A two-dimensional donor with Rashba and Dresselhaus couplings, in a Zeeman field

In effective atomic units, H = ½p² + 2σ_xp_y − σ_z − 1/r, with Pauli matrices σ. The Rashba and Dresselhaus constants are 1 and 1, with x along [110]. Enclose E, the lowest level with J_z = L_z + σ_z/2 ≡ 1/2 mod 2, in the 2D continuum.

Bounds, including intermediate ones, are rounded outwards (lower ones down, upper ones up). Gaps and percentages come from the printed numbers.

Without the attraction, H₀ has the lowest band ½p² − √((2p_y)² + 1²). At its minimum the spin makes an angle with the field whose cosine is 0.25, and the energy is E₀ = −2²/2 − 1²/8 = −2.125.

Absorbing the coupling into a matrix gauge field costs at most 4/2, so the diamagnetic inequality gives E ≥ −2 − 2 − 1 = −5. Giving 0.25p² to the attraction puts its lowest level in this sector, n = 1/2, at −2/0.5. Then the band of H₀ − 0.25p² starts at −2²/1 − 0.5·1²/8 = −4.0625. Together, E ≥ −8.063. From above, the trial function e^(−λr) with n, m, spin = 1/2, 0, ↑ has ⟨H⟩ = 0.5λ² − 2λ − 1, and λ = 2 gives E ≤ −3.

To prove E ≥ ε, show that H − ε has no negative eigenvalue. For a share t of the kinetic energy, write H − ε = [t(p² + λ²)/2 − 1/r] + W. The bracket is diagonal in the Sturmians, which are Coulomb functions with the common exponent λ and ⟨1/r⟩ = 1. Its entries are tλn − 1, with n = radial nodes + |m| + ½, so only the first few are negative. If W ≥ 0, then W ≥ WP(PWP)⁻¹PW for any projector P (Aronszajn), and with P on a few Sturmians that leaves a finite matrix. For one function φ, with w = ⟨s, Wφ⟩ on each Sturmian s, the determinant changes sign, so that one negative eigenvalue is lifted, if ⟨φ, Wφ⟩ + Σw²/(tλn − 1) < 0. Sturmians left out of a table have w = 0.

Take t = 0.36, λ = 3.5 and ε = −5.42. Then the band of H₀ − 0.18p² starts at −2²/1.28 − 0.64·1²/8 = −3.205. That is at least ε + tλ²/2 = −3.215, so W ≥ 0. For the single Sturmian φ with n, m, spin = 1/2, 0, ↑,
  Wφ = [1.12/r − 0.705 + 2σ_xp_y − σ_z]φ.
The table has each operator's element between s and φ at λ = 1. By scaling, w is their sum with the weights −0.705/3.5 ≈ −0.20143, 2 and −1/3.5 ≈ −0.28571, plus 1.12 for s = φ.
s (n, m, spin) | overlap | σ_xp_y | σ_z | w | tλn − 1 | w²/(tλn − 1)
1/2, 0, ↑ | 1/2 | 0 | 1/2 | 0.8764 | −0.37 | −2.076
3/2, 0, ↑ | −1/2 | 0 | −1/2 | 0.2436 | 0.89 | 0.06668
3/2, 1, ↓ | 0 | √2/4 | 0 | 0.7071 | 0.89 | 0.5618
3/2, −1, ↓ | 0 | −√2/4 | 0 | −0.7071 | 0.89 | 0.5618
The last column and ⟨φ, Wφ⟩ = 0.8764 add up to −0.0093 < 0. That lifts the bracket's only negative entry, so E ≥ −5.42.

A mixture φ = Σ c·s does better, at t = 0.33, λ = 3 and ε = −4.68. Then the band of H₀ − 0.165p² starts at −2²/1.34 − 0.67·1²/8 ≥ −3.06883. That covers ε + tλ²/2 = −3.195. With ⟨X⟩ for ⟨s, Xφ⟩ at λ = 3,
  w = ⟨s, Wφ⟩ = 2.01·n·c + 0.18⟨1⟩ + 2⟨σ_xp_y⟩ − ⟨σ_z⟩.
s (n, m, spin) | c | ⟨1⟩ | ⟨σ_xp_y⟩ | ⟨σ_z⟩ | w | tλn − 1 | w²/(tλn − 1)
1/2, 0, ↑ | 20 | 3.500 | −2.121 | 3.500 | 12.99 | −0.505 | −334.1
3/2, 0, ↑ | −1 | −3.8333 | 0 | −3.8333 | 0.1283 | 0.485 | 0.034
3/2, 1, ↓ | −3 | −1.500 | 7.071 | 1.500 | 3.327 | 0.485 | 22.82
3/2, −1, ↓ | 3 | 1.500 | −7.071 | −1.500 | −3.327 | 0.485 | 22.82
5/2, 0, ↑ | 0 | 0.3333 | 2.121 | 0.3333 | 3.969 | 1.475 | 10.68
5/2, 1, ↓ | 0 | 0.8660 | −0.6124 | −0.8660 | −0.2029 | 1.475 | 0.028
5/2, −1, ↓ | 0 | −0.8660 | 0.6124 | 0.8660 | 0.2029 | 1.475 | 0.028
5/2, 2, ↑ | 0 | 0 | −2.598 | 0 | −5.196 | 1.475 | 18.30
5/2, −2, ↑ | 0 | 0 | −2.598 | 0 | −5.196 | 1.475 | 18.30
Here Σ cw = 239.7 and the last column sums to −241.1. Their total is negative, so E ≥ −4.68.

Now P takes all Sturmians with n ≤ N. The upper bound is Rayleigh–Ritz's in the same shells, with its own λ, and both are checked in interval arithmetic.
N | functions | λ | t | lower | upper | gap/binding | seconds, given λ
1/2 | 1 | 3.5 | 0.36 | −5.42 | −3.0 | 1.0 | 0.009
3/2 | 4 | 3 | 0.34 | −4.65 | −4.16 | 0.21 | 0.009
5/2 | 9 | 3 | 0.32 | −4.515 | −4.407 | 0.046 | 0.009
9/2 | 25 | 3 | 0.32 | −4.4709 | −4.4674 | 0.0015 | 0.01
13/2 | 49 | 3 | 0.32 | −4.469627 | −4.469525 | 4.4e-5 | 0.01
19/2 | 100 | 3 | 0.32 | −4.46959159 | −4.46959117 | 1.8e-7 | 0.02
The binding energy obeys 2.34459117 ≤ E₀ − E ≤ 2.34459159, and relative gaps use its lower end. The earlier lower bounds fall short of the best upper one by 23% (diamagnetic inequality), 153% (shared kinetic energy), 41% (one-function projection) and 9.0% (mixture).

Perturbation theory from −2 adds −1 at first order, and −2 (|m| = 1) at second order. Its total, −5.000, is below the best lower bound by 23% of the binding energy.

Keeping only the lowest angular momenta, at N = 13/2 and the same λ, with t searched afresh:
max abs(m) | its weight in ψ at N = 19/2 (uncertified) | lower | upper
0 | 0.7353 | −5.42 | −2.9
1 | 0.2069 | −4.63 | −4.22
2 | 0.0499 | −4.506 | −4.428
3 | 0.0064 | −4.4740 | −4.4626
4 | 0.0014 | −4.47046 | −4.4684

The best Ritz function's moments (uncertified), with the first trial's in brackets, are ⟨1/r⟩ ≈ 4.42 (4.00), ⟨r⟩ ≈ 0.443 (0.500), ⟨σ_xp_y⟩ ≈ −1.69 (0) and ⟨σ_z⟩ ≈ 0.573 (1.00).

Varying the Zeeman field:
Zeeman field | E₀ | binding at least | at most
0 | −2 | 1.9999 | 2.0001
0.5 | −65/32 | 2.1760 | 2.1761
1 | −2.125 | 2.3445 | 2.3446
2 | −2.5 | 2.6215 | 2.6216
4 | −4 | 2.7317 | 2.7320

The sector's lowest level of H + gσ_z is concave in g, and its slope is the mean ⟨σ_z⟩. So the chords between lower bounds at ±g and E ≤ −4.46959117 enclose that mean.
g | lower at g | lower at −g | mean ≥ | ≤
0.3 | −4.30617680 | −4.64935360 | 0.544 | 0.600
0.03 | −4.45248096 | −4.48686565 | 0.5703 | 0.5759
0.003 | −4.46787313 | −4.47131167 | 0.57268 | 0.57350